Densest packings on the Shastry–Sutherland lattice that avoid given separations

The infinite Shastry–Sutherland lattice has sites (1,−2), (−2,−1), (2,1), (−1,2), repeated with periods (6,0) and (0,6), with metric R² = x² + y². Each site has an occupation n = 0 or 1. Pairs fall into symmetry classes, and no two particles may form a pair of an excluded class.

class | R² | example | pairs per site
1 | 8 | (4,−1) to (2,1) | 1/2
3 | 20 | (−2,−1) to (2,1) | 1
4 | 32 | (1,−2) to (5,2) | 1/2
6 | 36 | (−4,1) to (2,1) | 2
7 | 58 | (−5,−2) to (2,1) | 2
8 | 68 | (4,−1) to (−4,1) | 1

Bound the greatest density θ of this hard-core gas, over all configurations, when the excluded classes are {1, 3, 4}, {1, 3, 4, 6}, {1, 3, 4, 6, 7} or {1, 3, 4, 6, 7, 8}.

An inequality that holds in every state of a small cluster can be averaged over all the cluster's symmetry images. That makes it a linear constraint on θ = ⟨n⟩ in any configuration, periodic or not. Below, a, b, c, … are the values on a cluster's sites, in order, and brackets give the classes of their pairs.

Excluding {1, 3, 4}.
On the pair a (4,−1), b (2,1) [excluded], ⟨(1−a)(1−b)⟩ = 1 − 2θ ≥ 0. Hence θ ≤ 1/2.
With particles only where y ≡ 1 mod 3 (4-site cell), θ = 1/2 is attained.

Excluding {1, 3, 4, 6}.
On the triangle a (1,−2), b (−1,2), c (1,4) [all pairs excluded], only one particle fits, so 1 − 3θ ≥ 0. Hence θ ≤ 1/3.
On a (1,−2), b (−1,2), c (5,2), d (1,4) [all pairs excluded], only one particle fits, so 1 − 4θ ≥ 0. Hence θ ≤ 1/4.
With particles only where 3x + y ≡ 1 mod 12 (8-site cell), θ = 1/4 is attained.

Excluding {1, 3, 4, 6, 7}.
On a cluster of 21 sites, optimized weights (not listed), checked on all 1,305 allowed states, give 28 − 135θ ≥ 0. Hence θ ≤ 28/135.
With particles only where 3x + 2y ≡ 2, 10, 23, 29 mod 30 (20-site cell), θ = 1/5, which is 1/135 short.

Excluding {1, 3, 4, 6, 7, 8}.
On a (−1,−4), b (5,−4), c (1,−2), d (7,−2), e (−2,−1), f (4,−1), g (−4,1), k (2,1), l (−1,2), m (5,2), o (1,4), p (7,4), r (−2,5), s (4,5), t (2,7), add these lines, whose means follow the arrows:
  2f + a + p − (e + g + l + o + s + t) − 2(c + k + m + r) → −10θ
  2(ck + km) + ce + kl + ko + lr + ms + or − (ae + ps) − 2(bf + cf + df + fm) → 0, in a further class 2, with R² = 10
  cg + eo + go + ls + lt + mt − (af + ag + ak + fp + kp + pt) → 0, in a further class 5, with R² = 34
  ct + gm − (ar + pr) → 0, in a further class 11, with R² = 82
Over 170 allowed states the least sum is −2, so 1 − 5θ ≥ 0. Hence θ ≤ 1/5.
With the same packing, θ = 1/5 is attained.

excluded classes | sites in the largest cluster that the bound uses | upper bound | packing's density | gap relative to that density
{1, 3, 4} | 2 | 1/2 | 1/2 | 0
{1, 3, 4, 6} | 4 | 1/4 | 1/4 | 0
{1, 3, 4, 6, 7} | 21 | 28/135 | 1/5 | 3.7%
{1, 3, 4, 6, 7, 8} | 15 | 1/5 | 1/5 | 0